Order of two Bloch levels at k = (1/2, 1/2, 0) in a base-centred orthorhombic lattice with space group C222₁

A particle in the infinite continuum has H = −∇² + V, with

V = 2.5 C₁ + 2.5 C₂ − 2.5 C₃
C₁ = cos x cos y
C₂ = cos x sin y sin z
C₃ = sin x cos y cos z

The coordinates are the phases bᵢ·r of the conventional cell's reciprocal basis, so ∇² = ∂x² + 1.5∂y² + 2∂z², with energies in units of ħ²b₁²/2m. Reciprocal vectors G = (h, j, l) have integer entries with h + j even, and |G|² = h² + 1.5j² + 2l².

At Bloch vector k = (1/2, 1/2, 0), sector A is odd under (x, y, z) → (−x, −y, z + π). Sector B is even under (−x, −y, z + π). Bound their lowest levels, E_A and E_B, and Δ = E_B − E_A.

Bounds are rounded outwards (lower ones down, upper ones up), and each term in a sum's upper bound is rounded up. Percentages and bounds on Δ come from the printed numbers.

Term by term V ≥ −(2.5×1 + 2.5×1 + 2.5×1) = −7.5, and subdividing the cell proves V ≥ v = −3.54.

Sector A has symmetrized waves of kinetic energy 0.625, 2.625, 2.625, …, of which twelve are needed.

function | kinetic energy t | mean square
f₁ = sin(x/2 + y/2) | 0.625 | 1/2
f₂ = sin(3x/2 − y/2) | 2.625 | 1/2
f₃ = cos(x/2 + y/2) cos z | 2.625 | 1/4
f₄ = cos(x/2 + y/2) sin z | 2.625 | 1/4
f₅ = sin(x/2 − 3y/2) | 3.625 | 1/2
f₆ = cos(3x/2 − y/2) cos z | 4.625 | 1/4
f₇ = cos(3x/2 − y/2) sin z | 4.625 | 1/4
f₈ = sin(3x/2 + 3y/2) | 5.625 | 1/2
f₉ = cos(x/2 − 3y/2) cos z | 5.625 | 1/4
f₁₀ = cos(x/2 − 3y/2) sin z | 5.625 | 1/4
f₁₁ = cos(3x/2 + 3y/2) cos z | 7.625 | 1/4
f₁₂ = cos(3x/2 + 3y/2) sin z | 7.625 | 1/4

C₁f₁ = −(1/4) f₁ + (1/4) f₂ − (1/4) f₅ + (1/4) f₈
C₂f₁ = (1/4) f₄ + (1/4) f₇ − (1/4) f₁₀ − (1/4) f₁₂
C₃f₁ = (1/4) f₃ − (1/4) f₆ + (1/4) f₉ − (1/4) f₁₁
Vf₁ = −0.625 f₁ + 0.625 f₂ − 0.625 f₃ + 0.625 f₄ − 0.625 f₅ + 0.625 f₆ + 0.625 f₇ + 0.625 f₈ − 0.625 f₉ − 0.625 f₁₀ + 0.625 f₁₁ − 0.625 f₁₂

So f₁ has energy θ = 0.625 − 0.625 = 0, and squared couplings (after normalization) w₂ = 0.625² = 0.390625, w₃ = 0.625²/2 = 0.1953125, w₄ = 0.625²/2 = 0.1953125, w₅ = 0.625² = 0.390625, w₆ = 0.625²/2 = 0.1953125, w₇ = 0.625²/2 = 0.1953125, w₈ = 0.625² = 0.390625, w₉ = 0.625²/2 = 0.1953125, w₁₀ = 0.625²/2 = 0.1953125, w₁₁ = 0.625²/2 = 0.1953125 and w₁₂ = 0.625²/2 = 0.1953125. Orthogonal to f₁, H ≥ t + v ≥ 2.625 − 3.54 = −0.915. By the Schur complement, any E below −0.915 with Σ w/(t + v − E) ≤ θ − E is a lower bound. At E = −1.68 the sum is 0.78125/0.765 + 0.390625/1.765 + 0.390625/2.765 + 0.78125/3.765 + 0.390625/5.765 ≤ 1.022 + 0.222 + 0.142 + 0.208 + 0.068 = 1.662, and θ − E = 1.68, so E_A ≥ −1.68. Temple's inequality gives nothing from f₁, since −0.915, the bound on the sector's second level, doesn't exceed θ. V averages 0 in f₂, so f₁ + u f₂ has energy (1.25 u + 2.625 u²)/(1 + u²), and u = −0.23 gives E_A ≤ −0.14.

Sector B starts at t = 0.625, 2.625, 2.625, …, of which twelve are needed.

function | t | mean square
g₁ = cos(x/2 + y/2) | 0.625 | 1/2
g₂ = cos(3x/2 − y/2) | 2.625 | 1/2
g₃ = sin(x/2 + y/2) sin z | 2.625 | 1/4
g₄ = sin(x/2 + y/2) cos z | 2.625 | 1/4
g₅ = cos(x/2 − 3y/2) | 3.625 | 1/2
g₆ = sin(3x/2 − y/2) sin z | 4.625 | 1/4
g₇ = sin(3x/2 − y/2) cos z | 4.625 | 1/4
g₈ = cos(3x/2 + 3y/2) | 5.625 | 1/2
g₉ = sin(x/2 − 3y/2) sin z | 5.625 | 1/4
g₁₀ = sin(x/2 − 3y/2) cos z | 5.625 | 1/4
g₁₁ = sin(3x/2 + 3y/2) sin z | 7.625 | 1/4
g₁₂ = sin(3x/2 + 3y/2) cos z | 7.625 | 1/4

C₁g₁ = (1/4) g₁ + (1/4) g₂ + (1/4) g₅ + (1/4) g₈
C₂g₁ = (1/4) g₃ − (1/4) g₆ − (1/4) g₉ + (1/4) g₁₁
C₃g₁ = (1/4) g₄ + (1/4) g₇ + (1/4) g₁₀ + (1/4) g₁₂
Vg₁ = 0.625 g₁ + 0.625 g₂ + 0.625 g₃ − 0.625 g₄ + 0.625 g₅ − 0.625 g₆ − 0.625 g₇ + 0.625 g₈ − 0.625 g₉ − 0.625 g₁₀ + 0.625 g₁₁ − 0.625 g₁₂

Here θ = 0.625 + 0.625 = 1.25, and w₂ = 0.625² = 0.390625, w₃ = 0.625²/2 = 0.1953125, w₄ = 0.625²/2 = 0.1953125, w₅ = 0.625² = 0.390625, w₆ = 0.625²/2 = 0.1953125, w₇ = 0.625²/2 = 0.1953125, w₈ = 0.625² = 0.390625, w₉ = 0.625²/2 = 0.1953125, w₁₀ = 0.625²/2 = 0.1953125, w₁₁ = 0.625²/2 = 0.1953125 and w₁₂ = 0.625²/2 = 0.1953125. E must stay below 2.625 − 3.54 = −0.915. At E = −1.34 the sum is 0.78125/0.425 + 0.390625/1.425 + 0.390625/2.425 + 0.78125/3.425 + 0.390625/5.425 ≤ 1.839 + 0.275 + 0.162 + 0.229 + 0.073 = 2.578, and θ − E = 2.59, so E_B ≥ −1.34. Temple fails, as −0.915 ≤ θ. V averages 0 in g₂, so g₁ + u g₂ has energy (1.25 + 1.25 u + 2.625 u²)/(1 + u²), and u = −0.39 gives E_B ≤ 1.01.

So far −1.2 ≤ Δ ≤ 2.69, which leaves the order open. Now let P project on a sector's n functions of least kinetic energy, listed above or not. Ritz's upper bound ignores the rest. Schur's lower bound keeps the couplings to them, but lowers V to −3.54 among them. Aronszajn's lowers W = V + 3.54 ≥ 0 to WP(PWP)⁻¹PW, and also bounds the second level, which Temple's inequality needs.

sector | n | Ritz (upper) | Schur | Aronszajn | Temple | (upper − best lower)/splitting | time
A | 1 | 0.00 | −1.68 | −1.36 | no bound | 139% | 5 ms
A | 4 | −0.25 | −1.19 | −0.96 | −3.69 | 73% | 5 ms
A | 10 | −0.57 | −0.71 | −0.70 | −0.88 | 13% | 5 ms
A | 28 | −0.6558 | −0.6628 | −0.6623 | −0.6881 | 0.67% | 7 ms
A | 63 | −0.66112 | −0.66130 | −0.66130 | −0.66256 | 0.018% | 14 ms
A | 153 | −0.66127334 | −0.66127360 | −0.66127360 | −0.66127715 | 2.7×10⁻⁵% | 71 ms
B | 1 | 1.25 | −1.34 | −1.09 | no bound | 240% | 4 ms
B | 4 | 0.71 | −0.61 | −0.25 | no bound | 98% | 5 ms
B | 10 | 0.378 | 0.269 | 0.286 | −0.669 | 9.4% | 5 ms
B | 28 | 0.3228 | 0.3132 | 0.3136 | 0.1541 | 0.94% | 7 ms
B | 63 | 0.31533 | 0.31518 | 0.31518 | 0.31047 | 0.015% | 14 ms
B | 153 | 0.31520012 | 0.31519964 | 0.31519965 | 0.31517236 | 4.8×10⁻⁵% | 43 ms

Hence 0.97647299 ≤ Δ ≤ 0.97647372, and A is lower. Among all the levels at this k (uncertified), E_A is band 1 and E_B is band 2.

First-order perturbation theory gives Δ = 1.25. Second order gives 0 − 0.78125/2 − 0.390625/3 − 0.390625/4 − 0.78125/5 − 0.390625/7 ≈ −0.831 for A, which is provably too low, by about 17% of |Δ|. For B it gives 1.25 − 0.78125/2 − 0.390625/3 − 0.390625/4 − 0.78125/5 − 0.390625/7 ≈ 0.419, which is provably too high, by about 11% of |Δ|.

Against E_A ≈ −0.6613, at n = 10 the Ritz value, −0.5773, is 0.0840 too high and the Schur bound, −0.7099, is 0.0486 too low. The omitted part of the state has mean kinetic energy 8.3 and mean potential −0.7 (uncertified), where the bound assumes −3.54. Giving every omitted function the least of their kinetic energies, 6.625, makes the Schur bound −0.7687, which multiplies its error by 2.2. Using the floor −7.5 instead makes the Schur bound −1.2177, which multiplies its error by 11.